Bounds from closed walks for the Hubbard model on a chain with four-rings and four sites per cell at n = 1

Spin-½ electrons move on an infinite one-dimensional lattice with sites A, B, C and D in each cell. Each cell's bonds, with the far end's cell offset in brackets, are of two types:
  α: A–C, B–D, A–C(1), B–D(1), with t = 1
  β: C–D, C–D(1), with t = 0.5
Coordination numbers are 2 for A and B, and 4 for C and D.

  H = −Σ_bonds t T_ij + Σ_sites U d_i,

with T_ij = Σ_σ (c†_iσ c_jσ + h.c.), n_i = n_i↑ + n_i↓ and d_i = n_i↑ n_i↓. Here U = 16. There is n = 1 electron per site, and e is the ground-state energy per site. What do closed walks prove about e and ⟨d⟩?

Bounds are rounded outwards (lower ones down, upper ones up). Gaps come from the printed bounds, as does the percentage after “at least”, which is rounded down.

The Langer–Mattis bound. The lattice is bipartite, with A and D on one side and B and C on the other, so averaging over particle–hole conjugation makes every ⟨n_iσ⟩ = ½. Then b_iσ = (2n_i,−σ − 1)c_iσ has {b, b†} = 1 and ⟨{c, b†}⟩ = 0, so c and b obey Pauli's principle as two orbitals would. Since d = (c†b + b†c)/4 + n_σ/2, H is quadratic in them apart from U/4 per site, and a level ε of the hopping matrix gives the block [[ε, 2], [2, 0]] for each spin. Filling the negative levels gives
  e ≥ 4 − avg √(ε² + 16),
where avg is the mean over that matrix's spectrum. The Fermi sea in a staggered magnetic field ±Δ has ⟨d_i⟩ = ¼ − m_i², m_i being its staggered shift of ⟨n_i↑⟩. With |U|m² ≥ 2Δm − Δ²/|U|,
  e ≤ 4 + Δ²/16 − avg √(ε² + Δ²).

At wave number k the levels solve ε⁴ − (4.5 + 4.5 cos k)ε² + 6 + 8 cos k + 2 cos 2k = 0. Let w count the walks of j steps to each site, weighted by the product of their t. Then Σw², averaged over the start, is M_2j = avg ε^2j.
  From A (and likewise B), by j:
    1: 1 on C, C(1). Σw² = 2.
    2: 2 on A; 1 on A(−1), A(1), D(1); 0.5 on D, D(2). Σw² = 7.5.
    3: 3.75 on C, C(1); 1.5 on B, B(1); 1.25 on C(−1), C(2); 0.5 on B(−1), B(2). Σw² = 36.25.
    4: 7.5 on A; 6.75 on D(1); 5 on A(−1), A(1); 4.5 on D, D(2); 1.25 on A(−2), A(2); 1.125 on D(−1), D(3). Σw² = 197.96875.
    5: 18.125 on C, C(1); 11.25 on B, B(1); 9.0625 on C(−1), C(2); 5.625 on B(−1), B(2); 1.8125 on C(−2), C(3); 1.125 on B(−2), B(3). Σw² ≈ 1146.8.
  From C (and likewise D), by j:
    1: 1 on A(−1), A; 0.5 on D, D(1). Σw² = 2.5.
    2: 2.5 on C; 1.25 on C(−1), C(1); 1 on B; 0.5 on B(−1), B(1). Σw² = 10.875.
    3: 3.75 on A(−1), A; 3.375 on D, D(1); 1.25 on A(−2), A(1); 1.125 on D(−1), D(2). Σw² = 56.5625.
    4: 10.875 on C; 7.25 on C(−1), C(1); 6.75 on B; 4.5 on B(−1), B(1); 1.8125 on C(−2), C(2); 1.125 on B(−2), B(2). Σw² = 40775/128.
Carried on to j = 6, this gives M_2 = (2 × 2 + 2 × 2.5)/4 = 2.25, M_4 = (2 × 7.5 + 2 × 10.875)/4 = 9.1875, M_6 = (2 × 36.25 + 2 × 56.5625)/4 = 46.40625, M_8 = 66115/256, M_10 ≈ 1507.2 and M_12 ≈ 9025.4. Numbers marked ≈ are rounded from exact fractions, which the later steps use.

In x = ε², the square root has negative even derivatives and positive odd ones. So Gauss's quadrature overestimates its mean, and Radau's, with an extra node at x = 0, underestimates it.
  One Gauss node, at M_2: e ≥ 4 − √(2.25 + 16) ≥ −0.2721.
  One Radau node, at M_4/M_2 = 49/12 with weight M_2²/M_4 = 27/49, and Δ = 7.9: 4 + 3.900625 − (22/49) × 7.9 − (27/49)√(49/12 + 62.41) gives e ≤ −0.1395.
More nodes are zeros of the orthogonal polynomials P_(j+1) = εP_j − a_j P_(j−1), with a_j = 2.25, 11/6, 569/264, 74929/50072, ≈1.3632, ≈1.7956. An equation with ≈ has rounded coefficients, and the nodes solve the exact one. Each sum is of weight × square root, and its bound is certified from unrounded values.
  Gauss, to M_6: 352x² − 2196x + 1707 = 0 at 0.91008 and 5.32855; 0.69675 × 4.11219 + 0.30325 × 4.61828 ≈ 4.26566, so e ≥ −0.2657.
  Radau, to M_8, Δ = 7.9: 27312x² − 211260x + 299335 = 0 at 1.86804 and 5.86702; 0.25032 × 7.90000 + 0.53724 × 8.01736 + 0.21244 × 8.26299 ≈ 8.04016, so e ≤ −0.1395.
  Gauss, to M_10: x³ − 9.0982x² + 19.464x − 6.6106 ≈ 0 at 0.41729, 2.60899 and 6.07194; 0.44355 × 4.05183 + 0.37939 × 4.31381 + 0.17706 × 4.69808 ≈ 4.26565, so e ≥ −0.2657.
  Radau, to M_12, Δ = 7.9: x³ − 10.894x² + 33.353x − 26.29 ≈ 0 at 1.21979, 3.47912 and 6.19490; 0.18738 × 7.90000 + 0.43906 × 7.97683 + 0.22083 × 8.11721 + 0.15273 × 8.28281 ≈ 8.04017, so e ≤ −0.1395.
Walks of 16, 24 or 32 steps give −0.2657 ≤ e ≤ −0.1395, in <0.1 s. By Radau's rule the lower formula is at most −0.2656.

Anderson's bound instead spreads one cell of H − μN over equivalent terms of an operator h on the sites A0 B0 C0 B1 C1 D1, numbered from 1, and takes its lowest level over all particle numbers. Sites are named by position, so B1 is site B of cell 1. The best weights, at μ = 8.75, round to
  h = −2.01(T_13 + T_15)/2 − 1.99(T_26 + T_46)/2 − (T_36 + T_56)/2 + 28.43 d_1 + 3.57(d_2 + d_4)/2 + 3.34(d_3 + d_5)/2 + 28.66 d_6 − 14.72 n_1 − 2.78(n_2 + n_4)/2 − 2.67(n_3 + n_5)/2 − 14.83 n_6.
With 0, 1, 2, … electrons the lowest levels are about 0.00, −15.04, −29.88, −31.76, −33.39, −34.66, −35.876, −35.66, −35.39, −34.76, −33.87, −20.04, −6.00. The proved minimum gives e ≥ [−35.8761 + 8.75 × 4]/4 ≥ −0.2191.
Below, U varies, and the best bounds' gap is relative to |upper bound|.
U | Langer–Mattis | cluster | upper bound | gap
4 | −0.7189 | −0.7586 | −0.5088 | 41%
8 | −0.4695 | −0.4408 | −0.2734 | 61%
16 | −0.2657 | −0.2191 | −0.1395 | 57%
32 | −0.1385 | −0.1054 | −0.0701 | 50%
64 | −0.0701 | −0.0513 | −0.0351 | 46%
The cluster is better at U = 8, 16, 32 and 64. At large U the two formulas tend to −4.5/|U| and −2.25/|U|.

At U = 16, a matrix-product state of bond dimension 100 improves the upper bound to −0.1808, so at least 32% of the gap between the two 32-step bounds lies on the upper side. Thus −0.2191 ≤ e ≤ −0.1808. The lower bound comes from the cluster, as worked above. Since e is concave in U with slope ⟨d⟩, the chord to U = 32 gives ⟨d⟩ ≥ (−0.1054 + 0.1808)/16 ≥ 0.004, and that to U = 8 gives ⟨d⟩ ≤ (−0.1808 + 0.4408)/8 ≤ 0.033. Uncertified, the lower formula's slope is 0.015, and the best trial state has 0.011.